Moment hierarchy for a compass–Heisenberg-type model on a six-coordinated cubic net, J = 1

Spins 1/2 with Pauli matrices σ = (X, Y, Z) sit on an infinite six-coordinated cubic net. Its 3D cell has four sites (A1 to A4), and A3(1,0,0) is A3 shifted by (1,0,0) cells. Each cell's twelve bonds are equivalent, with K = 1: x-bonds A1–A2, A1–A3(1,0,0), A1–A4(0,1,−1), A2–A3(0,1,1), A2–A4(−1,0,0), A3–A4; y-bonds A1–A2(1,0,−1), A1–A3(0,1,0), A1–A4, A2–A3, A2–A4(0,1,0), A3–A4(−1,0,−1).
H = Σ K σᵞᵢσᵞⱼ + J Σ σᵢ·σⱼ counts each bond once, with J = 1. Here γ is the bond's own axis. Bound the ground-state energy per site, e.

Bounds and proved ranges are rounded outwards (lower ends down, upper ends up). Gaps and percentages come from the printed numbers.

Let k be the mean of ⟨σᵞσᵞ⟩ over the bonds and c that of ⟨σ·σ⟩ over the bonds. Then e = 3k + 3c. A symmetry that permutes the bonds' axes permutes X, Y and Z with them, by a rotation that includes time reversal if the permutation is odd. One bond is diagonal in Bell states, with levels −4, 0, 2, 2. Term by term, e ≥ −3 × 4 = −12.0000.

Any state bounds e from above. These repeat a unit along the given cell vectors, perhaps with commuting or disjoint gates on top, so that interval arithmetic can evaluate them on the infinite lattice.
optimized unit | repeated by | e ≤
eight unentangled spins | (1,1,0) (1,0,1) (0,1,1) | −4.5 + 10⁻⁶
eight spins with 24 commuting gates exp(−iθSᶻSᶻ), one a bond, in local axes | (1,1,0) (1,0,1) (0,1,1) | −5.0905
one 16-site cluster | (1,1,−2) (1,0,1) (0,1,1) | −4.8249
one 16-site cluster joined by four 4-site gates | (1,0,1) (1,0,−1) (0,2,0) | −4.9957

The matrix ⟨P†Q⟩ over any list of operators is positive semidefinite in every state. A ground state averaged over symmetries keeps its energy, so entries can be equated under translations and 48 point operations, and many vanish or coincide by spin symmetries and time reversal. Optimizing over the remaining entries, or moments, is a semidefinite program, whose dual certificate is verified in interval arithmetic. The list is centred on A1, with 1 included, and reach is the sum of an operator's sites' distances from the centre, in bonds. For example, with A1, A2, A4, A3(1,0,0) as sites 0 to 3, the matrix's real part includes
P \ Q | X₀ | X₁ | X₂ | iZ₀Y₂ | iZ₀Y₃
X₀ | 1 | k | ⟨X₀X₂⟩ | k | ⟨X₀X₂⟩
X₁ | k | 1 | ⟨X₁X₂⟩ | 0 | 0
X₂ | ⟨X₀X₂⟩ | ⟨X₁X₂⟩ | 1 | −⟨Z₀Z₂⟩ | 0
iZ₀Y₂ | k | 0 | −⟨Z₀Z₂⟩ | 1 | ⟨X₁X₂⟩
iZ₀Y₃ | ⟨X₀X₂⟩ | 0 | 0 | ⟨X₁X₂⟩ | 1

rung | operators added (how many) | moments | e ≥ | relative gap to −5.0905 | uncertified k, c | seconds
1 | X, Y, Z to reach 1 (21); H's own bond strings to reach 1 (18) | 10 | −6.0903 | 20% | −0.54, −1.49 | <0.1
2 | X, Y, Z to reach 2 (93) | 51 | −6.0903 | 20% | −0.54, −1.49 | <0.1
3 | other Pauli strings on bonds to reach 1 (36) | 51 | −5.5685 | 9.4% | −0.55, −1.31 | <0.1
4 | products of spins two steps apart to reach 2 (351) | 673 | −5.3637 | 5.4% | −0.54, −1.25 | 0.3
5 | three-spin products to reach 2 (405) | 673 | −5.3579 | 5.3% | −0.54, −1.25 | 0.5
6 | H's own bond strings to reach 3 (108); other Pauli strings on bonds to reach 3 (216); three-spin products to reach 3 (1215) | 2471 | −5.2705 | 3.5% | −0.54, −1.22 | 6
Three-spin products live on connected triples.

Starting from rung 5's −5.3579, each group of operators is either dropped or extended by one shell, and the extensions' gains were used to choose rung 6:
operators | e ≥ if dropped | next reach (how many) | moments | e ≥ if extended
X, Y, Z | −5.3579 | 3 (291) | 2525 | −5.2764
H's own bond strings | −5.3579 | 3 (108) | 1495 | −5.3421
other Pauli strings on bonds | −5.3579 | 3 (216) | 1733 | −5.2927
products of spins two steps apart | −5.5412 | not run | – | –
three-spin products | −5.3637 | 3 (1215) | 2471 | −5.2709
Dropping products of spins two steps apart costs most, 0.1833 or 69% of that rung's gap. Of the extensions that were run, that of three-spin products gains most, 0.087 or 33% of that rung's gap. Adding other Pauli strings on bonds gained 0.5218 at first, but none of that is lost by dropping them now.

Rung 6 raises the −12.0000 found by hand to −5.2705, with a separate certificate that isn't printed. So −5.2705 ≤ e ≤ −5.0905, which is 0.5905 to 0.7705 below the unentangled state's −4.5. Diagonalizing 16 sites with periods (1,0,0) (0,2,0) (0,0,2) gives an uncertified −3.2236, which the upper bound rules out for the infinite lattice. Minimizing and maximizing a mean under rung 5 and e ≤ −5.0905 bounds it too.
symmetry-averaged mean | rung 6, uncertified | best trial state | proved range
k | −0.535 | −0.523 | −0.574 to −0.424
c | −1.222 | −1.173 | −1.273 to −1.123

At other values of J, rung 5 and a state with commuting gates, its repeating unit and angles chosen afresh for each row, give these bounds, beside the rung's uncertified means:
J | e ≥ | e ≤ | relative gap | k | c
0.25 | −2.5817 | −2.4674 | 4.6% | −0.56 | −1.20
0.5 | −3.4955 | −3.3357 | 4.8% | −0.55 | −1.23
0.75 | −4.4237 | −4.2114 | 5.0% | −0.54 | −1.24
1.25 | −6.2953 | −5.9713 | 5.4% | −0.53 | −1.25
1.5 | −7.2346 | −6.8533 | 5.6% | −0.53 | −1.25
2 | −9.1167 | −8.6190 | 5.8% | −0.53 | −1.26